Spin conditions in density-matrix bounds: the nitronium ion (NO₂⁺) with O1–N–O2 at 135°, (8e, 6o)

The model geometry is linear, with these bond lengths in Å: each N–O 1.11. From there the angle O1–N–O2 is set to 135°. H is the Coulomb Hamiltonian of 8 electrons in the 6 natural orbitals of a CASSCF/cc-pVDZ solution, averaged equally over ³B₂ and ¹A₁, with 7 inner orbitals (4 a₁, 3 b₂) kept full. This finite model is defined by its integrals in double precision, and its lower bounds say nothing about the continuum.

Orbitals (C2v labels; main atomic weights):
1 (b₁): π(N–O); O 2p 51%, N 2p 48%
2 (a₁): in-plane π(N–O); N 2p 47%, O 2p 40%
3 (a₂): nonbonding π; O 2p 99%
4 (b₂): nonbonding; O 2p 98%
5 (a₁): in-plane π*(N–O); O 2p 58%, N 2p 30%
6 (b₁): π*(N–O); N 2p 52%, O 2p 47%

The determinant Φ with occupations |222110⟩ and unpaired spins up lies at −203.5860 hartree. E is H's lowest triplet eigenvalue, in millihartree (mEh) from there, and −E will be called the correlation energy. How much does each way of imposing the spin tighten the lower bound, and can the bounds order the triplet and the singlet of this H?

Energy bounds are rounded outwards (lower ones down, upper ones up). The gaps and percentages that follow come from the printed numbers.

⟨H⟩ is linear in the one- and two-electron density matrices (the moments), so its minimum under conditions that every state obeys is a lower bound, here certified in interval arithmetic. The minimizing moments are called the optimum. With annihilators a, occupations n = a†a and their total N, ⟨B†B⟩ ≥ 0 for any linear combination B of monomials aa (D), a†a† (Q) or a†a (G). For aaa (T1) or a†aa (T2), the three-electron terms cancel in ⟨B†B + BB†⟩ ≥ 0. T2′ is ⟨B†B + CC†⟩ ≥ 0, where C is of type a†aa and B adds single annihilators to it.

Full CI (28 ³B₂ functions) gives a state Ψ with the leading weights |222110⟩ 0.931, |211211⟩ 0.032, |112121⟩ 0.012, |220112⟩ 0.011, |022112⟩ 0.0061, |122111⟩ 0.0023 and occupations 1.971, 1.952, 1.942, 1.036, 1.010, 0.089. Ψ proves E ≤ −78.426 and is numerically exact, so a lower bound's gap to that is its own slack. The lowest singlet (¹A₁, led by |222200⟩ 0.857, |221111⟩ 0.045) is at most −185.567 and the lowest quintet (⁵A₁, led by |221111⟩ 0.903, |112211⟩ 0.059) is at most 196.2.

With only ⟨X(N − 8)⟩ = 0, for X = 1 or a†a, every spin is admitted, so the singlet caps the bound at −185.567. ⟨X(S_z − 1)⟩ = 0 admits every S ≥ 1. ⟨S²⟩ = 2 on spin-averaged moments admits mixtures, such as 2/3 singlet and 1/3 quintet (2/3×0 + 1/3×6 = 2). Those trial states give 2/3×(−185.567) + 1/3×196.2 ≈ −58.3, which is above E, so this mixture does no harm. One can also fix ⟨S²⟩ together with any S_z of the triplet. In the top component, S_z = 1, which is Ψ's and has 5 ↑ and 3 ↓ electrons, ⟨S₋S₊⟩ = 2 − 1×2 = 0, so ⟨XS₊⟩ = 0 as well.

Lower bounds on E, with gaps over the correlation energy:
imposed | moments | DQG | DQG+T1 | DQG+T1+T2′ | seconds | ⟨S²⟩ at DQG
no spin | 117 | −199.2 (154%) | −197.4 (152%) | −187.4 (139%) | 0.04/0.05/0.2 | 0.02
S², averaged | 117 | −109.1 (39%) | −103.3 (32%) | −90.21 (15%) | 0.03/0.05/0.2 | 2.00
S_z = 1 alone | 274 | −87.73 (12%) | −80.206 (2.3%) | −78.447 (0.027%) | 0.07/0.1/0.8 | 2.01
S², S_z = 0 | 274 | −109.0 (39%) | −103.1 (31%) | −88.15 (12%) | 0.07/0.1/0.6 | 2.00
S², S_z = 1, S₊ | 274 | −87.31 (11%) | −80.068 (2.1%) | −78.440 (0.018%) | 0.07/0.1/0.8 | 2.00

The top component closes 71% of the averaged DQG gap. In a true triplet, the projection theorem gives that component's n↑, n↓ = n/2 ± 1/2 ⟨s·S⟩ for an orbital with occupation n and spin s. At the DQG optima (uncertified):
orbital | n↑, n↓ in Ψ | top component | averaged n | averaged ⟨s·S⟩ | implied n↑, n↓
1 | 0.984, 0.987 | 0.981, 0.976 | 1.941 | 0.010 | 0.976, 0.966
2 | 0.999, 0.953 | 0.998, 0.952 | 1.945 | 0.016 | 0.981, 0.965
3 | 0.969, 0.973 | 0.962, 0.907 | 1.675 | 0.290 | 0.983, 0.693
4 | 0.999, 0.036 | 0.998, 0.098 | 1.368 | 0.671 | 1.020, 0.349
5 | 0.997, 0.013 | 0.995, 0.023 | 0.854 | 0.873 | 0.864, −0.010
6 | 0.051, 0.038 | 0.066, 0.045 | 0.217 | 0.141 | 0.179, 0.038
No triplet has n₄↑ = 1.020 or n₅↓ = −0.010.

With S_z = 1 alone, the DQG optimum breaks ⟨XS₊⟩ = 0 for X = a†₃↓a₃↑.
term of XS₊ | Ψ | that optimum
a†₁↑a†₃↓a₃↑a₁↓ | −0.001 | 0.004
a†₂↑a†₃↓a₃↑a₂↓ | −0.002 | −0.001
n₃↓ − n₃↑n₃↓ | 0.020 | 0.025
a†₃↓a†₄↑a₄↓a₃↑ | 0.000 | 0.000
a†₃↓a†₅↑a₅↓a₃↑ | −0.001 | 0.001
a†₃↓a†₆↑a₆↓a₃↑ | −0.015 | −0.017
sum | 0.001 (0 before rounding) | 0.012

Even in the top component, the DQG optimum violates T1, for example on orbitals 1 [π(N–O)], 3 [nonbonding π] and 6 [π*(N–O)]. For B = a₆↓a₃↓a₁↓ (braces are anticommutators), {B†, B} = n₁↓n₃↓n₆↓ + (1−n₁↓)(1−n₃↓)(1−n₆↓) = 1 − n₁↓ − n₃↓ − n₆↓ + n₁↓n₃↓ + n₁↓n₆↓ + n₃↓n₆↓ has the mean 0.001 in Ψ, but −0.012 in that optimum. Alone, this inequality gives E ≥ −86.56, closing 8.4% of the gap.

There too, the DQG optimum violates T2, for example on orbitals 1 [π(N–O)], 2 [in-plane π(N–O)], 3 [nonbonding π], 4 [nonbonding] and 6 [π*(N–O)]. Take B₁ = a†₂↓a₃↓a₁↓ and B₂ = a†₄↓a₆↓a₁↓.
rounded mean of | Ψ | DQG
{B₁†, B₁} = n₁↓(1−n₂↓)n₃↓ + (1−n₁↓)n₂↓(1−n₃↓) = n₂↓ − n₁↓n₂↓ + n₁↓n₃↓ − n₂↓n₃↓ | 0.028 | 0.009
{B₂†, B₂} = n₁↓(1−n₄↓)n₆↓ + (1−n₁↓)n₄↓(1−n₆↓) | 0.012 | 0.001
{B₁†, B₂} = [n₁↓ + (1−n₁↓)]a†₃↓a†₄↓a₆↓a₂↓ = a†₃↓a†₄↓a₆↓a₂↓ | 0.014 | 0.011
In the last column the cross term's size exceeds the Cauchy–Schwarz limit √(0.009×0.001) = 0.003. For B = B₁ − B₂, ⟨B†B + BB†⟩ = 0.009 + 0.001 − 2×0.011 = −0.012, against 0.012 in Ψ. Alone, this 2×2 block gives E ≥ −87.11, closing 2.3% of the gap.

With averaged moments, the DQG optimum violates T1, for example on orbitals 2 [in-plane π(N–O)] and 5 [in-plane π*(N–O)]. For B = a₅↓a₅↑a₂↑, {B†, B} = n₂↑n₅↑n₅↓ + (1−n₂↑)(1−n₅↑)(1−n₅↓) = 1 − n₂↑ − n₅↑ − n₅↓ + n₂↑n₅↑ + n₂↑n₅↓ + n₅↑n₅↓ has the mean 0.007 in the averaged Ψ, but −0.019 in that optimum.

The singlet is bounded with averaged moments and ⟨S²⟩ = 0. With the top component's bounds and the two trial energies, that encloses its height above the triplet.
conditions | singlet ≥ | at least | at most
DQG | −197.85 | −197.85 − (−78.426) = −119.424 | −185.567 − (−87.31) = −98.257
DQG+T1 | −196.59 | −196.59 − (−78.426) = −118.164 | −185.567 − (−80.068) = −105.499
DQG+T1+T2′ | −187.292 | −187.292 − (−78.426) = −108.866 | −185.567 − (−78.440) = −107.127
DQG proves that the singlet is the lower of the two in these orbitals, and the last rung pins the splitting to a width of 1.739, or 1.6% of the trial energies' difference.